How much do the electrons of Tm¹²⁺ repel?

The thulium ion Tm¹²⁺ has 57 electrons and a fixed nucleus, with H = Σᵢ(−½∇ᵢ² − 69/rᵢ) + W (continuum, nonrelativistic, atomic units), where W sums 1/rᵢⱼ over 1596 pairs. Bound ⟨W⟩ and ⟨Σ1/rᵢ⟩ in an exact ground state, of energy E.

Bounds are rounded outwards (lower ones down, upper ones up). The gap and percentages come from the printed numbers.

The Hartree–Fock determinant [Kr] 4d¹⁰ 4f⁹ 5s² ⁶H° gives E ≤ −12896. So for any number t, a lower bound L on H + tW gives, in the ground state, t⟨W⟩ ≥ L − E ≥ L + 12896. Smearing the 57 electrons to Gaussians of width s lowers their repulsion, and their difference from a screening charge (charges q shaped like exp(−r²/a²)) has a positive Coulomb energy. Dropping that square gives Onsager's inequality W ≥ Σᵢu(rᵢ) − D, with u(r) = maxₛ[Σq erf(r/√(a² + s²))/r − 1/(√(2π)s)] and D = ΣΣqq′/√(π(a² + a′²)). That leaves independent electrons, whose lowest levels we add up. At t = 0, (q, a) = (1.8, 0.022), (6.4, 0.063), (16.8, 0.17), (31.6, 0.48) gives D ≤ 4654.79 (the unrounded sum of self-energies near 58.8, 259, 662, 830 and cross terms near 195, 199, 134, 669, 471, 1176). At a few radii, with one term for each Gaussian and the smeared electron's self-energy last, adding the terms as rounded:

r | best s | u(r) | screened charge 69 − ru
0.01 | 0.015 | 73 + 111 + 111 + 74 − 27 = 342 | 65.6
0.03 | 0.020 | 51 + 102 + 110 + 74 − 20 = 317 | 59.5
0.1 | 0.041 | 18.0 + 60.2 + 97.7 + 73.0 − 9.7 = 239.2 | 45.1
0.3 | 0.096 | 6.0 + 21.3 + 54.3 + 64.7 − 4.2 = 142.1 | 26.4
1 | 0.34 | 1.80 + 6.40 + 16.80 + 31.09 − 1.17 = 54.92 | 14.1
3 | 1.3 | 0.60 + 2.13 + 5.59 + 10.51 − 0.31 = 18.52 | 13.4

Lower bounds on the filled levels of −½∇² − 69/r + u are 1s² −2053.27, 2s² −342.76, 2p⁶ −329.04, 3s² −84.13, 3p⁶ −77.69, 3d¹⁰ −65.45, 4s² −23.58, 4p⁶ −20.90, 4d¹⁰ −15.96, 5s² −9.52, 4f⁹ −9.50, so E ≥ −8491.90 − 4654.79 ≥ −13147. That gap, 251 or 1.9% of the upper bound's size, gets divided by t, so t can't be small, while a large t distorts the atom.

The ground state's kinetic energy is |E| (virial theorem), so rescaling it gives the sharper 2|E| − t⟨W⟩ ≤ 2√(|E||L|). As |E| − √(|E||L|) grows with |E| here, 12896 may stand for |E|. The table shows both versions.

t | L | ⟨W⟩, plain | ⟨W⟩, rescaled
−1 | −18598 | ≤ 5702 | ≤ 5182
−0.95 | −18275 | ≤ 5663 | ≤ 5170
−0.7 | −16736 | ≤ 5486 | ≤ 5129
−0.5 | −15599 | ≤ 5406 | ≤ 5150
−0.3 | −14548 | ≤ 5507 | ≤ 5341
−0.2 | −14057 | ≤ 5805 | ≤ 5680
−0.1 | −13590 | ≤ 6940 | ≤ 6850
0.1 | −12736 | ≥ 1600 | ≥ 1604
0.2 | −12359 | ≥ 2685 | ≥ 2713
0.3 | −12015 | ≥ 2936 | ≥ 2988
0.5 | −11413 | ≥ 2966 | ≥ 3056
0.7 | −10927 | ≥ 2812 | ≥ 2929
1 | −10325 | ≥ 2571 | ≥ 2713

At t = −0.7, with u and D multiplied by 0.3, (q, a) = (1.7, 0.021), (6, 0.059), (15.5, 0.14), (33.7, 0.3) gives 0.3D ≤ 1895.79 (the unrounded sum of self-energies near 16.5, 73.0, 205, 453 and cross terms near 55.1, 63.0, 64.5, 207, 224, 534) and, per electron, the lower bounds 1s² −2263.85, 2s² −503.41, 2p⁶ −498.56, 3s² −198.34, 3p⁶ −195.62, 3d¹⁰ −190.47, 4s² −102.72, 4p⁶ −101.22, 4d¹⁰ −98.43, 4f¹¹ −94.66, so H + tW ≥ −14839.30 − 1895.79 ≥ −16736. Hence ⟨W⟩ ≤ 2(12896 − √(12896 × 16736))/(−0.7) ≤ 5129.

At t = 0.5, with u and D multiplied by 1.5, (q, a) = (4.5, 0.035), (15.5, 0.14), (17.8, 0.42), (10.6, 1.3) gives 1.5D ≤ 4579.40 (the unrounded sum of self-energies near 346, 1027, 451, 51.7 and cross terms near 818, 322, 62.1, 1055, 213, 234) and, per electron, the lower bounds 1s² −1971.02, 2s² −286.85, 2p⁶ −268.60, 3s² −52.17, 3p⁶ −44.45, 3d¹⁰ −29.82, 4s² −6.35, 4p⁶ −3.88, 21 at the edge of the continuum −0.01, so H + tW ≥ −6832.77 − 4579.40 ≥ −11413. Hence ⟨W⟩ ≥ 2(12896 − √(12896 × 11413))/0.5 ≥ 3056.

So 3056 ≤ ⟨W⟩ ≤ 5129, around the determinant's 4399. The width is 47% of that value and 8.3 times the energy gap, and rescaling removed 15% of the plain interval. The virial theorem also gives 69⟨Σ1/rᵢ⟩ = ⟨W⟩ + 2|E|, so ⟨Σ1/rᵢ⟩ is between (3056 + 25792)/69 ≥ 418 and (5129 + 26294)/69 ≤ 456. The determinant has 2 × 68.5 + 2 × 16.0 + 6 × 16.0 + 2 × 6.1 + 6 × 6.0 + 10 × 6.0 + 2 × 2.6 + 6 × 2.5 + 10 × 2.3 + 9 × 2.0 + 2 × 1.2 ≈ 437, subshell by subshell. The ratio of repulsion to nuclear attraction, ⟨W⟩/(⟨W⟩ + 2|E|), lies between 0.104 and 0.166.